Chiral 4-state clock chain, with J₁, J₂, D₁ and D₂

An infinite chain has angles φ that are multiples of 90°. The energy is the sum over i of w = J₁·cos(φᵢ − φᵢ₋₁) + J₂·cos(φᵢ − φᵢ₋₂) + D₁·cos(φᵢ − φᵢ₋₁ − 90°) + D₂·cos(φᵢ − φᵢ₋₂ − 90°). Bound the least energy per site, E₀, over all sequences, for (J₁, J₂, D₁, D₂) = (−3, −1, −1, 2), (1, 1, 1, 3) and (1, −3, 3, 3).

Only the turns φᵢ − φᵢ₋₁ matter. Write each as a digit, in units of 90°. A sequence is a walk v → v′ on 4 states, the last symbol, and w(x) is the cost of appending x. For any function u, u(v′) − u(v) telescopes, so E₀ ≥ min [w + u(v′) − u(v)] over all steps. Any cycle's mean cost is an upper bound, and the best u reaches the minimum mean cycle.

For (−3, −1, −1, 2), no step is cheaper than appending 0 to 3, so E₀ ≥ −3 − 2 = −5. Let fₖ(v) = min [w + fₖ₋₁(v′)], with f₀ = 0, be the least cost of k steps from v.

v | w(0) | w(1) | w(2) | w(3) | f₁ | f₂ | f₃ | f₄
0 | −4 | 1 | 4 | −1 | −4 | −8 | −12 | −16
1 | −1 | 0 | 1 | 0 | −1 | −5 | −9 | −13
2 | −2 | −3 | 2 | 3 | −3 | −6 | −10 | −14
3 | −5 | −2 | 5 | 2 | −5 | −9 | −13 | −17

Cutting the walk into free pieces of k steps gives E₀ ≥ min fₖ/k = −5, −9/2, −13/3, −17/4. Karp's algorithm finds the cycle (0), which gives E₀ ≤ −4, leaving gaps of 13%, 6.3%, 4.2%, 3.1%. Gaps are relative to the full range of the energy per site, from the minimum to the maximum mean cycle, 8. Take u = min [fₖ + 4k] over k = 0 to 4. Then no excess Δ = w + u(v′) − u(v) + 4 is negative:

v | u | Δ(0) | Δ(1) | Δ(2) | Δ(3)
0 | 0 | 0 | 5 | 8 | 2
1 | 0 | 3 | 4 | 5 | 3
2 | 0 | 2 | 1 | 6 | 6
3 | −1 | 0 | 3 | 10 | 6

Δ vanishes along 0 → 0, which repeats (0), so E₀ = J₁ + J₂ = −4. No other cycle ties. A cheapest fault, …(0) 30 (0)…, pays 2 on 0 → 3. Now vary D₁ alone. As E₀ is concave, certificates at the crossings and limits (not shown) prove the whole table.

a ground state | E₀ | range
(1) | 1 + D₁ | D₁ ≤ −5
(0) | −4 | −5 ≤ D₁ ≤ 1
(03) | (−7 − D₁)/2 | 1 ≤ D₁ ≤ 9
(3) | 1 − D₁ | D₁ ≥ 9

For (1, 1, 1, 3), no step is cheaper than appending 3 to 0, so E₀ ≥ −1 − 3 = −4.

v | w(0) | w(1) | w(2) | w(3) | f₁ | f₂ | f₃ | f₄
0 | 2 | 4 | −2 | −4 | −4 | −6 | −10 | −12
1 | 4 | 0 | −4 | 0 | −4 | −6 | −10 | −12
2 | 0 | −2 | 0 | 2 | −2 | −6 | −8 | −12
3 | −2 | 2 | 2 | −2 | −2 | −6 | −8 | −12

So E₀ ≥ min fₖ/k = −4, −3, −10/3, −3. Karp's algorithm finds the cycle (03), which gives E₀ ≤ −3, leaving gaps of 14%, 0, 4.8%, 0. Gaps are relative to the full range, 7. Take u = min [fₖ + 3k] over k = 0 to 4. Then no excess Δ = w + u(v′) − u(v) + 3 is negative:

v | u | Δ(0) | Δ(1) | Δ(2) | Δ(3)
0 | −1 | 5 | 7 | 2 | 0
1 | −1 | 7 | 3 | 0 | 4
2 | 0 | 2 | 0 | 3 | 5
3 | 0 | 0 | 4 | 5 | 1

Δ vanishes along 3 → 0 → 3, which repeats (03), so E₀ = (J₁ − D₁ − 2D₂)/2 = −3. The only other such cycle, (12), shares no state with it, so there is no residual entropy. Now vary D₁ alone.

a ground state | E₀ | range
(1) | D₁ − 1 | D₁ ≤ −5
(12) | (D₁ − 7)/2 | −5 ≤ D₁ ≤ 1
(03) | (−5 − D₁)/2 | 1 ≤ D₁ ≤ 3
(3) | −1 − D₁ | D₁ ≥ 3

For (1, −3, 3, 3), no step is cheaper than appending 3 to 0, so E₀ ≥ −3 − 3 = −6.

v | w(0) | w(1) | w(2) | w(3) | f₁ | f₂ | f₃ | f₄
0 | −2 | 6 | 2 | −6 | −6 | −8 | −14 | −16
1 | 4 | 6 | −4 | −6 | −6 | −8 | −14 | −16
2 | 4 | 0 | −4 | 0 | −4 | −8 | −12 | −16
3 | −2 | 0 | 2 | 0 | −2 | −8 | −10 | −16

So E₀ ≥ min fₖ/k = −6, −4, −14/3, −4. Karp's algorithm finds the cycle (2), which gives E₀ ≤ −4, leaving gaps of 20%, 0, 6.7%, 0. Gaps are relative to the full range, 10. Take u = min [fₖ + 4k] over k = 0 to 4. Then no excess Δ = w + u(v′) − u(v) + 4 is negative:

v | u | Δ(0) | Δ(1) | Δ(2) | Δ(3)
0 | −2 | 2 | 10 | 8 | 0
1 | −2 | 8 | 10 | 2 | 0
2 | 0 | 6 | 2 | 0 | 4
3 | 0 | 0 | 2 | 6 | 4

Δ vanishes along 2 → 2, which repeats (2), so E₀ = J₂ − J₁ = −4. The only other such cycle, (03), shares no state with it, so there is no residual entropy. Now vary D₁ alone.

a ground state | E₀ | range
(1) | 3 + D₁ | D₁ ≤ −13
(12) | (D₁ − 7)/2 | −13 ≤ D₁ ≤ −1
(2) | −4 | −1 ≤ D₁ ≤ 3
(03) | (−5 − D₁)/2 | 3 ≤ D₁ ≤ 11
(3) | 3 − D₁ | D₁ ≥ 11